Lower bounds from smaller clusters, for t μ⁺ d̄ d̄

Four point charges move in continuous three-dimensional space, with H = Σ pᵢ²/2mᵢ + Σᵢ<ⱼ qᵢqⱼ/rᵢⱼ and ħ = 1. Particles 1 to 4 are t, d̄, d̄, μ⁺, with charges +1, −1, −1, +1 and masses 26.58, 17.75, 17.75, 1 in muon masses, so that energies are in muonic hartree. Only Coulomb forces act, and nothing decays. E is the bottom of the spectrum, at zero total momentum, with identical particles symmetric in space. Labels such as 12 name groups of particles. Bound E by splitting H.

Bounds are rounded outwards (lower ones down, upper ones up), with the hydrogen molecules' inverse masses and each ν in the sums over pairs rounded down. Gaps, and percentages of them, come from the printed numbers.

If H is split into pieces, E is at least the sum of their ground energies. An attraction −g/r with kinetic energy νk²/2, where the momentum k is conjugate to the separation, has the ground energy −g²/(2ν). An isolated pair has ν = 1/mᵢ + 1/mⱼ:
attracting pairs | g | ν | energy alone
12, 13 | 1 | 1/26.58 + 1/17.75 | −5.321
24, 34 | 1 | 1/17.75 + 1 | −0.4733

Drop the repulsions (14, 23) and divide each particle's kinetic energy equally among its attractions. Rounded down, the pairs get ν₁₂ = ν₁₃ = 0.04698; ν₂₄ = ν₃₄ = 0.5281, so E ≥ −½[2 × 1/0.04698 + 2 × 1/0.5281] ≥ −23.180. Better, particle 1 gives 0.5 to 12 and 0.5 to 13; 2 gives all to 12; 3 gives all to 13; 4 gives 0.5 to 24 and 0.5 to 34. Then ν₁₂ = ν₁₃ = 0.07514; ν₂₄ = ν₃₄ = 0.5, and E ≥ −½[2 × 1/0.07514 + 2 × 1/0.5] ≥ −15.309.

At zero total momentum p₁ can be eliminated, and any combination Σcₙpₙ with cⱼ − cᵢ = 1 (and c₁ = 0) is conjugate to the separation of i and j. A semidefinite program picks
k₁₂ = p₂ + 0.21p₃ + 0.4p₄, ν₁₂ = 0.0895
k₁₃ = 0.21p₂ + p₃ + 0.4p₄, ν₁₃ = 0.0895
k₂₄ = −0.02p₂ + 0.01p₃ + 0.98p₄, ν₂₄ = 0.52
k₃₄ = 0.01p₂ − 0.02p₃ + 0.98p₄, ν₃₄ = 0.52
To three decimals, Σνk² is 0.094p₂² + 0.094p₃² + 1.027p₄² + 0.075p₂·p₃ + 0.076p₂·p₄ + 0.076p₃·p₄, and twice the kinetic energy is 0.094p₂² + 0.094p₃² + 1.038p₄² + 0.075p₂·p₃ + 0.075p₂·p₄ + 0.075p₃·p₄. Unrounded, the latter minus the former is positive semidefinite. So E ≥ −½[2 × 1/0.0895 + 2 × 1/0.52] ≥ −13.097.

A triple can also keep part of a repulsion. Each takes a positive part of the kinetic form, which fixes its three ν (rounded here, with their shares of the isolated values; the rest of each is spent in triples that lack that pair). Its energy is at least inf (hφ)/φ for its Hamiltonian h and any φ > 0 (Barta). Here log φ is a polynomial of 255 terms in compactified distances, and Bernstein expansions verify the infimum. With optimized shares:
123: potential −0.88/r₁₂ − 0.88/r₁₃ + 0.95/r₂₃, with ν₁₂ = 0.08142 (87%), ν₁₃ = 0.08142 (87%), ν₂₃ = 0.08568 (76%). Its pair 12 alone would have −4.756, and the triple is above −4.8186.
124 (and likewise 134): potential −0.12/r₁₂ − 0.72/r₂₄ + 0.5/r₁₄, with ν₁₂ = 0.01247 (13%), ν₂₄ = 0.38992 (37%), ν₁₄ = 0.30273 (29%). Its pair 24 alone would have −0.6648, and the triple is above −0.7011.
234: potential −0.28/r₂₄ − 0.28/r₃₄ + 0.05/r₂₃, with ν₂₄ = 0.3498 (33%), ν₃₄ = 0.3498 (33%), ν₂₃ < 0.0001. Its pair 24 alone would have −0.1121, and the triple is above −0.3093.
So E ≥ −4.8186 − 2 × 0.7011 − 0.3093 ≥ −6.531.

Alternatively, keep all six forces. At each distance R of its nuclei, a hydrogen molecule's electrons lie above the clamped curve W(R), which includes 1/R and is bounded below separately. Let −ε(s) be the resulting lower bound on the nuclear motion sk²/2 + W, so that ε(0) = 1.1746. Let 2 and 3 play the molecule's electrons, with an inverse mass of at least a = 0.05633, and keep only the relative motion of 1 and 4, whose inverse masses, rounded down, add up to ν = 1.03762. Scaling gives s = ν/a ≥ 18, and E ≥ −ε/a = −1.0118/0.05633 ≥ −17.963. Better, give a share θ of the whole potential to this molecule, with a = 0.05557, and the rest to a second, of opposite charges, in which 1 and 4 play the electrons, with inverse mass b = 0.03762. What is left lets the nuclei vibrate with s = (1.03762 − 2b)/a ≥ 17 and (0.11266 − 2a)/b ≥ 0.04. So E ≥ −1.0118θ²/a − 1.1181(1 − θ)²/b, whose maximum, near θ = 0.620, is at least −11.291. The value ε = 1.0118 isn't set by the well, but is all that is proved about W beyond R = 170.

From above, 200 correlated Gaussians give E ≤ −6.042, in ball arithmetic. Relative to that energy:
pieces | E ≥ | gap | seconds
pairs, equal shares | −23.180 | 284% | –
pairs, tuned shares | −15.309 | 153% | –
pairs, mixed momenta | −13.097 | 117% | 0.02
triples | −6.531 | 8.1% | 68
one hydrogen molecule | −17.963 | 197% | –
two hydrogen molecules | −11.291 | 87% | –
Thus −6.531 ≤ E ≤ −6.042, from the row for triples. Triples close 93% of the gap that pairs leave.

The rest is uncertified. The triples' own trial energies add up to −6.390, so up to about 29% of their gap comes from bounding them, and the rest from the splitting. With the repulsions dropped, the best triples would give about −12.8. In the Gaussian state the repulsion is 0.906 (14) and 3.27 (23), or 59% of the pairs' gap of 7.055. Each triple's mean in that state exceeds its bound. The last column is the loss, relative to |E|, of the best splitting without that triple and its copies.
triple | mean | excess, over all copies | loss without it
123 | −4.7437 | 0.0749 | 80%
124 (×2) | −0.5512 | 0.2998 | 16%
234 | −0.1967 | 0.1126 | 1.5%

The relaxations' optimal ⟨1/r⟩, beside the Gaussian state's:
pairs | coupling | pairs' optimum | triples' optimum | Gaussians
12, 13 | −1 | 11.2 | 6.1 | 7.20
14 | +1 | dropped | 0.49 | 0.906
23 | +1 | dropped | 1.2 | 3.27
24, 34 | −1 | 1.92 | 1.2 | 0.927